Sturmian bounds for LiH₂⁴⁺ as a bent triatomic

Nuclei 1–3, of charges 1, 3, 1, are fixed in the xy plane with R₁₂ = 1.2, R₂₃ = 1.8 and an angle of 150° at 2, which the x axis bisects. An electron in ℝ³, at distances r₁, r₂, r₃ from them, has H = −½Δ − 1/r₁ − 3/r₂ − 1/r₃ in atomic units. We enclose its ground energy E.

Bounds are rounded outwards (lower ones down, upper ones up), and the ratios Mv/v up for E's lower bound and down for its upper one. Gaps and percentages of −E come from the printed bounds.

The point group is Cs, and no two sites are equivalent. The table gives the distances Rᵢⱼ, the potential of the other charges Zⱼ, and ⟨H⟩ (rounded up) in each nucleus's own 1s orbital. Distances, overlaps and matrices are shown rounded, but used unrounded.
site | to 1 | to 2 | to 3 | Σ Zⱼ/Rᵢⱼ | 1s energy
1 | 0 | 1.2 | 2.90 | 2.84 | −2.84
2 | 1.2 | 0 | 1.8 | 1.39 | −5.88
3 | 2.90 | 1.8 | 0 | 2.01 | −2.37
Site 2 gives E ≤ −5.88, and merging all 5 units of charge gives E ≥ −12.5.

In the inner product of −½Δ + k²/2, k/rᵢ = Σₙ Pᵢₙ/n, where Pᵢₙ projects on the n² Sturmians of shell n about site i (hydrogen orbitals, all with exponent k). So H ≥ −k²/2 exactly when K = Σ ZᵢPᵢₙ/n is at most k (Birman–Schwinger). Past shell N, replacing 1/n by 1/(N+1) raises K and gives a lower bound on E, while replacing it by 0 gives an upper bound. As Σₙ Pᵢₙ = 1, either leaves a finite matrix.

For N = 1, K ≤ 2.5 + ½Σ ZᵢPᵢ₁, and that sum's nonzero eigenvalues are those of Mᵢⱼ = S(Rᵢⱼ)Zⱼ, with the overlap S(R) = (1+kR)e^(−kR). For a positive v, the top one lies between the least and greatest (Mv)ᵢ/vᵢ (Collatz–Wielandt). At k = 4.1, S(1.2) = 0.043, S(1.8) = 0.0052 and the rest are under 0.0005. Here are M and a v:
M | 1 | 2 | 3 | v | Mv/v
1 | 1 | 0.130 | <0.001 | 1 | 1.130
2 | 0.043 | 3 | 0.005 | 1 | 3.049
3 | <0.001 | 0.016 | 1 | 1 | 1.016
So K ≤ 2.5 + 3.049/2 ≤ 4.1, and E ≥ −8.405.
For the upper bound, K ≥ Σ ZᵢPᵢ₁. At k = 3, S(1.2) = 0.126, S(1.8) = 0.029 and S(2.90) = 0.0016. Here are M and a v:
M | 1 | 2 | 3 | v | Mv/v
1 | 1 | 0.377 | 0.002 | 1 | 3.262
2 | 0.126 | 3 | 0.029 | 6 | 3.020
3 | 0.002 | 0.087 | 1 | 0 | –
So K reaches 3.020 ≥ 3, and E ≤ −4.5.

More shells, with k tuned, give these bounds in interval arithmetic. Only functions invariant under Cs are needed, as the ground state is positive.
N | functions | tail 5/(N+1) | lower | upper | gap/(−E) | time
1 | 3 | 5/2 | −8.01 | −4.57 | 59% | 20 ms
2 | 12 | 5/3 | −6.79 | −4.84 | 33% | 8 ms
3 | 30 | 5/4 | −6.32 | −5.22 | 19% | 9 ms
4 | 60 | 1 | −6.13 | −5.51 | 11% | 20 ms
6 | 168 | 5/7 | −5.99 | −5.75 | 4.1% | 70 ms
8 | 360 | 5/9 | −5.95 | −5.82 | 2.2% | 0.2 s
12 | 1092 | 5/13 | −5.914 | −5.868 | 0.78% | 2.0 s
14 | 1680 | 1/3 | −5.909 | −5.877 | 0.54% | 4.8 s
From N = 8 to 14 the gap falls like N^−2.5. At N = 14 the printed upper bound still doesn't beat site 2's single orbital, −5.88. An uncertified Ritz calculation in 174 Gaussians gives −5.896.

A cut only misprices the weight beyond it. Here, uncertified, are the N = 14 trial state's weights ⟨Pᵢₙ⟩ in percent, the Gaussians' ⟨1/rᵢ⟩ = −∂E/∂Zᵢ, and the same derivative of the N = 2 lower bound.
site | n=1 | 2 | 3 | 4 | 5 | 6 | 7 | n>7 | ⟨1/rᵢ⟩ | at N=2
1 | 2.1 | 13.2 | 30.2 | 21.0 | 9.1 | 5.9 | 3.9 | 14.6 | 0.857 | 1.26
2 | 97.8 | 2.1 | 0.1 | <0.1 | <0.1 | <0.1 | <0.1 | <0.1 | 2.99 | 3.59
3 | 0.1 | 1.2 | 7.9 | 21.5 | 22.0 | 11.2 | 8.1 | 28.0 | 0.552 | 1.20
So ⟨−½Δ⟩ ≈ −5.896 + 0.857 + 3×2.99 + 0.552 ≈ 4.5. Cutting only some sites from 8 shells to 2 drops the lower bound from −5.943 to −6.430 for {3} (8.3% of −E), −6.229 for {1} (4.9%) and −5.943 for {2} (the same to these digits).

Changing the charge of {2}, at N = 8:
charge | E
0.75 | [−1.5679, −1.5613]
1.5 | [−2.524, −2.508]
2.25 | [−3.953, −3.902]
3 | [−5.95, −5.82]
3.75 | [−8.51, −8.28]
4.5 | [−11.66, −11.29]
E is concave in it, with slope −⟨1/r₂⟩. So the chords from 3 to 2.25 and 3.75 prove 2.4 ≤ ⟨1/r₂⟩ ≤ 3.59.